Weighted clusters for the spin-1/2 Heisenberg model on the J₁–J₂ square lattice, J = (1, 0.2)

Spins 1/2 sit on the infinite J₁–J₂ square lattice. Its 2D cell has one site (A), and A(1,0) is A shifted by (1,0) cells. Each cell's four bonds form two symmetry classes:
class 1, J₁ = 1: A–A(1,0), A–A(0,1) (first neighbours, making a connected net)
class 2, J₂ = 0.2: A–A(1,1), A–A(1,−1) (second neighbours, making separate nets)
H = Σ J Sᵢ·Sⱼ counts each bond once, with ħ = 1. Bound the ground-state energy per site, e.

Bounds are rounded outwards (lower ones down, upper ones up), and a tiny safety margin can shift even round values. Unless stated otherwise, gaps and percentages come from the printed numbers.

Let c₁, c₂ be the means of ⟨S·S⟩ over each class. Then e = 2c₁ + 0.4 c₂. Adding angular momenta shows 4c₁ ≥ −3/2 on a four-arm star (A, A(1,0), A(−1,0), A(0,1), A(0,−1)) and 2c₁ + c₂ ≥ −3/4 on a triangle (A, A(1,0), A(0,−1)). Multiplying by 0.3 and 0.4 and summing gives e ≥ −0.7500.

Any state bounds e from above. These repeat a unit along the given cell vectors, perhaps with commuting or disjoint gates on top, so that interval arithmetic can evaluate them on the infinite lattice.
optimized unit | repeated by | e ≤
two unentangled spins | (1,1) (1,−1) | −0.4 + 10⁻⁶
two spins with 8 commuting gates exp(−iθSᶻSᶻ), one a bond, in local axes | (1,1) (1,−1) | −0.5544
one 16-site cluster | (4,0) (0,4) | −0.5486
one 16-site cluster joined by three 4-site gates | (4,0) (0,4) | −0.5838

For Anderson's cluster bound, spread one cell's total couplings, 2 for c₁ and 0.4 for c₂, over the matching terms in a cluster, to make an operator W. Averaged over its symmetry copies, ⟨W⟩ = e in the ground state, so e ≥ λ for its lowest eigenvalue λ. The weights can be tuned, and other terms added with weights that cancel over equivalent places, since neither changes that average. These are six of 50 clusters tried with tuned weights, each the best trade-off of bound and simplicity in its size range, except IV, picked as a weaker contrast:
I, A with four of its eight neighbours: A, A(1,0), A(−1,0), A(0,1), A(0,−1)
II, a class-2 bond with six of its twelve neighbours: A, A(1,1), A(1,0), A(0,1), A(−1,0), A(0,−1), A(2,1), A(1,2)
III, a tetrahedron with seven of its twelve neighbours: A, A(1,0), A(0,−1), A(1,−1), A(−1,−2), A(−1,−1), A(0,−2), A(−1,0), A(1,−2), A(0,1), A(2,−1)
IV, a class-2 square with eight of its 17 neighbours: A, A(1,1), A(2,0), A(1,−1), A(0,1), A(0,−1), A(2,1), A(2,−1), A(−1,0), A(3,0), A(1,2), A(1,−2)
V, A with its eight neighbours and four further sites: A, A(1,0), A(−1,0), A(0,1), A(0,−1), A(1,1), A(1,−1), A(−1,1), A(−1,−1), A(2,0), A(−2,0), A(0,2), A(0,−2)
VI, a class-1 bond with its ten neighbours and four further sites: A, A(1,0), A(−1,0), A(2,0), A(0,1), A(0,−1), A(1,1), A(1,−1), A(−1,1), A(−1,−1), A(2,1), A(2,−1), A(0,2), A(0,−2), A(1,2), A(1,−2)

The table has certified lower bounds on e, with the number of free weights in brackets. The gap is from a row's best bound to the best trial state's energy, relative to that energy's magnitude, 0.5838.
cluster | sites | bonds by class | equal weights | tuned weights | added pair terms | added four-site terms | gap | seconds
I | 5 | 4+4 | −0.6501 | none free | none free | none free | 11% | <0.1
II | 8 | 8+8 | −0.6468 | −0.6330 (4) | none free | −0.6323 (9) | 8.3% | 0.3
III | 11 | 14+12 | −0.6660 | −0.6268 (13) | −0.6238 (24) | not run | 6.9% | 0.7
IV | 12 | 12+12 | −0.7239 | −0.6992 (2) | −0.6782 (5) | −0.6740 (23) | 15% | 1
V | 13 | 16+16 | −0.6368 | −0.6179 (4) | −0.6122 (8) | −0.6108 (85) | 4.6% | 20
VI | 16 | 23+20 | −0.6894 | −0.6177 (11) | −0.6117 (27) | not run | 4.8% | 31
On V, tuned weights close 36% of the gap from −0.6368, added pair terms 11% and added four-site terms 2.6%. The 11 sites of III beat the 12 of IV by 0.0502.

Number the sites of V from 1 to 13. Each row's terms share its weight evenly.
for | terms | equal weight | mean in a ground state of that W | tuned weight
c₁ | 1–2, 1–3, 1–4, 1–5 | 0.5 | −0.303 | 0.92
c₁ | 2–6, 2–7, 3–8, 3–9, 4–6, 4–8, 5–7, 5–9 | 1 | −0.361 | 0.69
c₁ | 2–10, 3–11, 4–12, 5–13 | 0.5 | −0.416 | 0.39
c₂ | 1–6, 1–7, 1–8, 1–9 | 0.1 | 0.224 | 0.14
c₂ | 2–4, 2–5, 3–4, 3–5 | 0.1 | 0.160 | 0.01
c₂ | 6–10, 6–12, 7–10, 7–13, 8–11, 8–12, 9–11, 9–13 | 0.2 | 0.227 | 0.25
Equal weights let c₁ be −0.416 on 2–10 but −0.303 on the equivalent 1–2. Tuning gives these two terms the weights 0.098 and 0.23, and both means become −0.349 in a mixture of the tuned W's lowest states. For total Sᶻ = 1/2, 3/2, 5/2, 7/2, 9/2, W's lowest levels are −0.6179, −0.6179, −0.6179, −0.4613, −0.2725, and no other sector goes below the least of them. With these rounded weights, interval Cholesky factorization proves W ≥ −0.6179, so e ≥ −0.6179.

That optimum still tells apart operators that the lattice makes equivalent. Added terms equalize the sets (a) and (b) in turn, each the best of up to four tried, using three of the four further free weights.
set | added terms | mean just before its turn | weight
(a) | S·S on 1–10, 1–11, 1–12, 1–13 | 0.170 | −0.128
(a) | S·S on 2–3, 4–5 | 0.181 | 0.022
(a) | S·S on 6–7, 6–8, 7–9, 8–9 | 0.227 | 0.106
(b) | S·S on 6–9, 7–8 | 0.198 | −0.03
(b) | S·S on 10–12, 10–13, 11–12, 11–13 | 0.222 | 0.03
The six earlier weights are now 0.972, 0.69, 0.338, 0.11, 0.034, 0.256. With this rounding, W ≥ −0.6124, so e ≥ −0.6124, a gain of 0.0055. With unrounded weights, the two steps bring 90% and 10% of the gain. The table's −0.6122 comes from a separate certificate, with all eight free weights tuned to seven decimals.

The best lower bound is the table's entry for V with added four-site terms, whose certificate isn't printed. So −0.6108 ≤ e ≤ −0.5838, which is 0.1838 to 0.2108 below the unentangled state's −0.4. Diagonalizing 18 sites with periods (3,3) (3,−3) gives an uncertified −0.6100.
uncertified mean | optimum of cluster V | best trial state | difference × coefficient in e
c₁ | −0.3455 | −0.3294 | 0.0322
c₂ | 0.2007 | 0.1875 | −0.0053
The last column adds up to 0.0269, which differs from cluster V's gap of 0.0270 owing to rounding.

Retuning cluster V, without added terms, at other values of J₂ gives these bounds, beside its uncertified means:
J₂ | e ≥ | c₁ | c₂
−0.4 | −0.8793 | −0.35 | 0.23
−0.2 | −0.7887 | −0.35 | 0.22
0 | −0.7010 | −0.35 | 0.21
0.4 | −0.5458 | −0.33 | 0.15
0.6 | −0.5397 | −0.19 | −0.14
1 | −0.7822 | −0.05 | −0.35
Used as a trial state at another J₂, the original ground state has energy e + (2c₂)(J₂ − 0.2), which can't be below that row's bound. Since e ≤ −0.5838, J₂ = 0.4 gives c₂ ≥ (−0.5458 + 0.5838)/0.4 ≥ 0.095 and J₂ = −0.4 gives c₂ ≤ (−0.8793 + 0.5838)/(−1.2) ≤ 0.247.